Temple and Lehmann bounds for the Debye-screened Cornell potential for strangeonium in the s wave

In the continuum in three dimensions, H = −2∇² + V(r), in GeV and GeV⁻¹, for two quarks of mass 0.5, with V(r) = −0.5e^(−0.2r)/r + (1 − e^(−0.2r)). Bound the lowest level E with ℓ = 0, using N-term polynomials in r times r e^(−0.35r) or in r² times r e^(−0.04r²) as reduced radial functions. Errors are relative to the binding energy below V(∞) = 1.

Bounds are rounded outwards (lower ones down, upper ones up), and Temple's parameter ρ is rounded down. Errors and the gap come from the printed numbers.

Temple's bound, E ≥ ⟨H⟩ − σ²/(ρ − ⟨H⟩) with σ² = ⟨H²⟩ − ⟨H⟩², follows from (H − E)(H − ρ) ≥ 0. It needs a ρ above ⟨H⟩ and no higher than the rest of this sector's spectrum. Interval arithmetic shows V ≥ 1 − 2.04/r. That Coulomb potential, a constant plus 2[−b/r] with b = 1.02, adds 2[−b²/(2n + 2)²] to that constant for n nodes. It therefore has its second level at 1 + 2[−(1.02/4)²] ≈ 0.8700, so take ρ = 0.86. For reference, node counting gives 0.65986865 < E < 0.65986866. The tables give the N-term Ritz upper bound, that state's variance and Temple bound, and Lehmann's lower bound. Brackets give errors from the middle of the node count's interval.

For u = r e^(−0.35r), Hu/u = 1.4/r + 0.755 − 0.5e^(−0.2r)/r − e^(−0.2r). ⟨1/r⟩ = 7/20 = 0.35, ⟨e^(−0.2r)/r⟩ = 343/1620 ≈ 0.211728 and ⟨e^(−0.2r)⟩ = 343/729 ≈ 0.470508, so ⟨H⟩ ≈ 0.668628. The square is 1.96/r² + 2.114/r + 0.570025 − 1.4e^(−0.2r)/r² − 3.555e^(−0.2r)/r − 1.51e^(−0.2r) + 0.25e^(−0.4r)/r² + e^(−0.4r)/r + e^(−0.4r), so ⟨H²⟩ ≈ 0.480200 + 0.739900 + 0.570025 − 0.266778 − 0.752694 − 0.710466 + 0.038977 + 0.141736 + 0.257701 ≈ 0.49860 and σ² ≈ 0.05154. Temple subtracts 0.05154/0.1914 ≈ 0.2693.
With u normalized and ru added, the matrices of 1, H and H² are S ≈ [[1, 4.28571], [4.28571, 24.4898]], H ≈ [[0.668628, 2.8321], [2.8321, 18.7351]] and G ≈ [[0.4986, 1.63673], [1.63673, 16.084]]. From the unrounded entries, Ritz's equation is λ² − 1.76964λ + 0.735986 ≈ 0. Lehmann's bound, the best Temple bound in the span, is the root below ρ of det(G − ρH − λ(H − ρS)), here λ² − 4.16463λ + 2.24351 ≈ 0.
N | Ritz | its σ² | its Temple bound | Lehmann
1 | 0.6687 (2.6%) | 0.0515 | 0.399 (77%) | 0.399 (77%)
2 | 0.6683 (2.5%) | 0.0408 | 0.455 (60%) | 0.635 (7.3%)
3 | 0.6616 (0.51%) | 0.00653 | 0.628 (9.4%) | 0.6547 (1.5%)
4 | 0.659992 (0.036%) | 0.000155 | 0.65921 (0.19%) | 0.65949 (0.11%)
6 | 0.659880 (0.0033%) | 0.000237 | 0.6586 (0.37%) | 0.65968 (0.055%)
8 | 0.6598700 (0.00040%) | 0.0000204 | 0.65976 (0.032%) | 0.659858 (0.0031%)
At N = 8 (0.1 s), the Ritz state's innermost 1% of probability carries 86% of σ², and its outermost 1% carries 2%. The node count's ρ = 0.961 would take Lehmann's bound to 0.6598635 (0.0015%).

For u = r e^(−0.04r²), Hu/u = 1.48 − 0.0128r² − 0.5e^(−0.2r)/r − e^(−0.2r). ⟨r²⟩ = 75/4 = 18.75, ⟨e^(−0.2r)/r⟩ ≈ 0.179306 and ⟨e^(−0.2r)⟩ ≈ 0.475105, so ⟨H⟩ ≈ 0.675242. The square is 2.1904 − 0.037888r² + 0.00016384r⁴ − 1.48e^(−0.2r)/r − 2.96e^(−0.2r) + 0.0128r e^(−0.2r) + 0.0256r²e^(−0.2r) + 0.25e^(−0.4r)/r² + e^(−0.4r)/r + e^(−0.4r), so ⟨H²⟩ ≈ 2.190400 − 0.710400 + 0.096000 − 0.265373 − 1.406310 + 0.021087 + 0.175332 + 0.020926 + 0.109891 + 0.248429 ≈ 0.479982 and σ² ≈ 0.024030. Temple subtracts 0.024030/0.18476 ≈ 0.1301.
Adding r²u gives S ≈ [[1, 18.75], [18.75, 585.938]], H ≈ [[0.675242, 12.5774], [12.5774, 499.503]] and G ≈ [[0.479982, 8.74964], [8.74964, 473.207]]. From the unrounded entries, Ritz's equation is λ² − 1.80694λ + 0.764139 ≈ 0. Lehmann's is λ² − 1.89290λ + 0.736248 ≈ 0.
N | Ritz | its σ² | its Temple bound | Lehmann
1 | 0.676 (4.7%) | 0.0240 | 0.545 (34%) | 0.545 (34%)
2 | 0.676 (4.7%) | 0.0239 | 0.546 (33%) | 0.547 (33%)
3 | 0.6634 (1.0%) | 0.0146 | 0.589 (21%) | 0.599 (18%)
4 | 0.6632 (0.98%) | 0.0141 | 0.591 (20%) | 0.599 (18%)
6 | 0.6613 (0.42%) | 0.0109 | 0.606 (16%) | 0.613 (14%)
8 | 0.66067 (0.24%) | 0.00919 | 0.614 (13%) | 0.620 (12%)
At N = 8 (1.6 s), the Ritz state's innermost 1% of probability carries 79% of σ², and its outermost 1% carries 1%.

With ρ = 0.86, the tables give at best 0.659858 ≤ E ≤ 0.6598700, a gap of 0.0035%.